Three spin-½ fermions in a box with two barriers, in one dimension

Three spin-½ fermions (ħ = m = 1) move in the continuum between hard walls at x = ±6, in the potential v(x) = 0.5χ[−2.25, −1.75] + χ[1.75, 2.25], where χ is 1 on its interval and 0 elsewhere. They have the softened dipolar repulsion w(r) = 0.5/(r² + 1)^(3/2). E is the lowest doublet, and E′ the lowest quartet.

Bounds, including those on one-particle levels and Onsager's cost, are rounded outwards (lower ones down, upper ones up). Tabulated gaps come from the printed numbers.

The lowest one-particle levels are:
orbital | free wavenumber | energy to first order in v | certified at least
1 | (1/12)π | 0.0343 + 0.0937 | 0.1053
2 | (1/6)π | 0.1371 + 0.0934 | 0.2078
3 | (1/4)π | 0.3084 + 0.0016 | 0.3099
4 | (1/3)π | 0.5483 + 0.0923 | 0.6440
Dropping w gives E ≥ 2 × 0.1053 + 0.2078 = 0.4184.

Onsager: w is positive definite, so the three particles with countercharges 0.5, 0.6 and 0.5 at −3.5, −0.25 and 3.5 have energy ≥ 0, self-terms included. In place of their repulsion, v gains 0.5w(|x + 3.5|) + 0.6w(|x + 0.25|) + 0.5w(|x − 3.5|), at a cost of ½(3 + 0.5² + 0.6² + 0.5²)w(0) + 0.3w(3.25) + 0.3w(3.75) + 0.25w(7) ≤ 0.972. The new levels give E ≥ 2 × 0.268 + 0.356 − 0.972 = −0.080, worse than dropping w.

A preliminary trial state gives E ≤ 0.58. Bazley's inequality w ≥ P[P(w + c)⁻¹P]⁻¹P − c holds for any projection P and shift c > 0. If P keeps the orbital products with energy under the cutoff 0.58 + 3c, all others stay at or above 0.58, and a finite matrix gives the bound. Projected singly, the pairs in the orbitals (1,1,2), even or odd under exchange, would trade means for harmonic means:
pair | number | ⟨w⟩ | 1/⟨1/(w + 0.05)⟩ − 0.05
(1,1) even | 1 | 0.124 | 0.046
(1,2) odd | 1.5 | 0.062 − 0.049 ≈ 0.013 | 0.008
(1,2) even | 0.5 | 0.062 + 0.049 ≈ 0.111 | 0.039
First order is about 0.4184 + 0.124 + 1.5 × 0.013 + 0.5 × 0.111 ≈ 0.617. The cutoff 0.73 keeps seven doublets and gives 0.515. The best trial state's main configurations in the first eight orbitals have these uncertified weights.
orbitals | energy | in that matrix's lowest state | in the best trial state
(1,1,2) | 2 × 0.1053 + 0.2078 = 0.4184 | 0.9560 | 0.8627
(1,2,3) | 0.1053 + 0.2078 + 0.3099 = 0.6230 | 0.0271 | 0.0614
(2,3,3) | 0.2078 + 2 × 0.3099 = 0.8276 | left out | 0.0300
(1,1,3) | 2 × 0.1053 + 0.3099 = 0.5205 | 0.0149 | 0.0274
(2,2,3) | 2 × 0.2078 + 0.3099 = 0.7255 | 0.0019 | 0.0056
(1,1,4) | 2 × 0.1053 + 0.6440 = 0.8546 | left out | 0.0041
(1,3,4) | 0.1053 + 0.3099 + 0.6440 = 1.0592 | left out | 0.0020
all others | – | 0.0001 | 0.0068

Rayleigh–Ritz gives upper bounds, and gaps are relative to w's effect, 0.151.
c | cutoff | states | lower | upper | gap | time
0.05 | 0.73 | 7 | 0.515 | 0.596 | 54% | 30 ms
0.2 | 1.18 | 17 | 0.551 | 0.576 | 17% | 30 ms
0.5 | 2.08 | 48 | 0.5645 | 0.5714 | 4.6% | 30 ms
1 | 3.58 | 133 | 0.5683 | 0.5700 | 1.1% | 40 ms
2 | 6.58 | 374 | 0.56937 | 0.56961 | 0.16% | 90 ms
5 | 15.58 | 1481 | 0.569527 | 0.569557 | 0.020% | 1.3 s
At the fixed cutoff 6.58, c = 0.1 gives 0.56783, c = 1 gives 0.56919, c = 2 gives 0.56937 and c = 2.2 gives only the omitted states' 6.58 − 3 × 2.2 = −0.02. Altogether 0.569527 ≤ E ≤ 0.569557. Even without w, the enclosures of the orbital energies would leave a gap of 2.4×10⁻⁵.

The same method encloses the other state.
state | bound without w | main orbitals and weight | lower | upper | minus E
lowest quartet | 0.6230 | (1,2,3), over 99% | 0.668591 | 0.668609 | [0.099034, 0.099082]

Other repulsions give:
w | E | E′ − E
0.05/(r² + 1)^(3/2) | [0.43802, 0.43806] | [0.18992, 0.18998]
0.125/(r² + 1)^(3/2) | [0.46506, 0.46510] | [0.16991, 0.16997]
0.25/(r² + 1)^(3/2) | [0.50512, 0.50518] | [0.14130, 0.14139]
0.75/(r² + 1)^(3/2) | [0.61843, 0.61852] | [0.07117, 0.07129]